A one-dimensional cluster ABCD with contact forces

The real line holds one particle A of mass 1, one particle B of mass 1, one particle C of mass 1 and a fixed centre D. H = Σpᵢ²/2mᵢ + Σgᵢⱼδ(xᵢ − xⱼ) over six pairs (ħ = 1), where g(AB) = 1, g(AC) = −1, g(AD) = −1, g(BC) = 0, g(BD) = −4 and g(CD) = −2. Is ABCD stable, and where is the bottom E of its spectrum?

Decimal bounds, including those on the margin of stability, are rounded outwards (lower ones down, upper ones up). Percentages come from the printed bounds.

A pair of reduced mass μ has the cusp exp(−κ|x|), with κ = −μg: κ(AB) = −1 × 1/2 = −1/2, κ(AC) = 1 × 1/2 = 1/2, κ(AD) = 1 × 1 = 1, κ(BC) = 0 × 1/2 = 0, κ(BD) = 4 × 1 = 4 and κ(CD) = 2 × 1 = 2. So AC is bound at −½ × 1/2 × 1 = −1/4, AD is bound at −½ × 1 × 1 = −1/2, BD is bound at −½ × 4 × 4 = −8 and CD is bound at −½ × 2 × 2 = −2.

Share each particle's kinetic energy equally among its attractive pairs (two for A, one for B, two for C), which then have reduced masses μ(AC) = 1, μ(AD) = 2, μ(BD) = 1 and μ(CD) = 2. Dropping the AB repulsion leaves E ≥ −Σμg²/2 = −27/2 = −13.5000.

Barta: E is at least the least Hψ/ψ of any positive ψ. The product ψ of the six cusps cancels every δ, and decays in each gap at the rate a = Σκ of the pairs spanning it. With vᵢ = −∂ᵢ ln ψ/mᵢ, the twelve orderings up to reflection have
ordering | a | v | Hψ/ψ = −Σ½mv² | probability
ABCD | 1, 11/2, 7 | −1, −9/2, −3/2, 0 | −47/4 | 0.0522
ABDC | 1, 11/2, 5/2 | −1, −9/2, 0, 5/2 | −55/4 | 0.1462
ACBD | 1, 5/2, 7 | −1, −3/2, −9/2, 0 | −47/4 | 0.1149
ACDB | 1, 5/2, 7/2 | −1, −3/2, 0, 7/2 | −31/4 | 0.2297
ADBC | 1, 6, 5/2 | −1, 0, 7/2, 5/2 | −39/4 | 0.1340
ADCB | 1, 6, 7/2 | −1, 0, 5/2, 7/2 | −39/4 | 0.0957
BACD | 7/2, 11/2, 7 | −7/2, −2, −3/2, 0 | −37/4 | 0.0149
BADC | 7/2, 11/2, 5/2 | −7/2, −2, 0, 5/2 | −45/4 | 0.0418
BCAD | 7/2, 6, 7 | −7/2, −5/2, −1, 0 | −39/4 | 0.0137
BDAC | 7/2, 5/2, 5/2 | −7/2, 0, 0, 5/2 | −37/4 | 0.0919
CABD | 5/2, 5/2, 7 | −5/2, 0, −9/2, 0 | −53/4 | 0.0459
CBAD | 5/2, 6, 7 | −5/2, −7/2, −1, 0 | −39/4 | 0.0191
The least value, in ABDC, proves E ≥ −55/4 = −13.7500. The probabilities go as 1/Πa, and averaging with their unrounded values gives E ≤ −4349/419 ≤ −10.3794.

The v need not be a gradient. Squaring ∂ᵢ + mᵢvᵢ proves E ≥ −max Σ½mv² whenever the separation speeds of two neighbours, before and after their exchange, add up to at least −2g: −2 for AB, 2 for AC, 2 for AD, 0 for BC, 8 for BD and 4 for CD. The centre D keeps v = 0. The optimum rounds to this, with v reversed and negated in mirror images.
ordering | v | Σ½mv²
ABCD | −0.71, −4.11, −1.93, 0 | 10.56055
ABDC | −0.68, −4.05, 0, 2.07 | 10.5749
ACBD | −1.38, −1.82, −4, 0 | 10.6084
ACDB | −1.34, −1.82, 0, 4 | 10.554
ADBC | −0.81, 0, 3.95, 2.2 | 10.5493
ADCB | −0.96, 0, 2.18, 3.93 | 10.55945
BACD | −3.63, −2.23, −1.71, 0 | 10.53695
BADC | −3.42, −2.05, 0, 2.29 | 10.5715
BCAD | −3.7, −2.52, −1.04, 0 | 10.561
BDAC | −3.9, 0, −0.05, 2.43 | 10.5587
CABD | −2.06, 0.38, −4.1, 0 | 10.599
CBAD | −2.49, −3.67, −1.19, 0 | 10.54255
In ABDC, for instance, AB has −3.37 + 1.37 = −2 with BADC, BD has 4.05 + 3.95 = 8 with ADBC and DC has 2.07 + 1.93 = 4 with ABCD. Hence E ≥ −10.6084.

For an upper bound, let the rate in a gap depend freely on the two groups that it separates: a = 0.97 for A–BCD, 3.8 for B–ACD, 2.3 for C–ABD, 6.9 for D–ABC, 5.2 for AB–CD, 2.7 for AC–BD and 6.1 for AD–BC.
ordering | probability | v | Σ½mv² | contacts Σga
ABCD | 0.0574 | −0.97, −4.23, −1.7, 0 | 10.86 | 0.97 − 13.8 = −12.83
ABDC | 0.1723 | −0.97, −4.23, 0, 2.3 | 12.06 | 0.97 − 20.8 − 4.6 = −24.43
ACBD | 0.1106 | −0.97, −1.73, −4.2, 0 | 10.79 | −0.97 − 27.6 = −28.57
ACDB | 0.2008 | −0.97, −1.73, 0, 3.8 | 9.187 | −0.97 − 5.4 − 15.2 = −21.57
ADBC | 0.1469 | −0.97, 0, 3.8, 2.3 | 10.34 | −0.97 − 24.4 = −25.37
ADCB | 0.0889 | −0.97, 0, 2.3, 3.8 | 10.34 | −0.97 − 12.2 = −13.17
BACD | 0.0147 | −3.8, −1.4, −1.7, 0 | 9.645 | 3.8 − 5.2 − 13.8 = −15.2
BADC | 0.0440 | −3.8, −1.4, 0, 2.3 | 10.85 | 3.8 − 5.2 − 4.6 = −6
BCAD | 0.0125 | −3.8, −2.3, −0.8, 0 | 10.19 | −6.1 − 6.9 = −13
BDAC | 0.0847 | −3.8, 0, 0.4, 2.3 | 9.945 | −15.2 − 2.7 − 2.3 = −20.2
CABD | 0.0466 | −2.3, −0.4, −4.2, 0 | 11.55 | −2.3 + 2.7 − 27.6 = −27.2
CBAD | 0.0206 | −2.3, −3.8, −0.8, 0 | 10.19 | 6.1 − 6.9 = −0.8
The unrounded entries give E ≤ −10.4659, and sums of 3, 8 and 24 such functions give −10.4817, −10.4959 and −10.5002 (0.91 s).

Against E ≤ −10.5002, relative gaps are 29% for shared kinetic energy, 31% for Barta and 0.64% for the unrounded v, whose bound is −10.5671 (20 ms). Dropping the AB repulsion lowers that to −11.383. Uncertified, the optimum's multipliers (and the trial state) give probability 0.168 (0.189) to ACDB, 0.201 (0.184) to ABDC and 0.154 (0.151) to ADBC, the trial state's three likeliest orderings, while ⟨δ⟩ is 0.57 (0.66) for AB, 0.85 (0.79) for AC, 0.85 (0.90) for AD, 1.36 (1.36) for BC, 3.96 (3.96) for BD and 2.07 (2.07) for CD.

The same bound on the fragments gives thresholds of −10 for A + BCD, −33/4 for AC + BD, at least −8.0212 for C + ABD, at least −3.3865 for B + ACD, −2 for AB + CD, −1/2 for AD + BC and at least −0.2501 for D + ABC. So ABCD is stable, by at least 0.5002 and at most 0.5671, against A + BCD.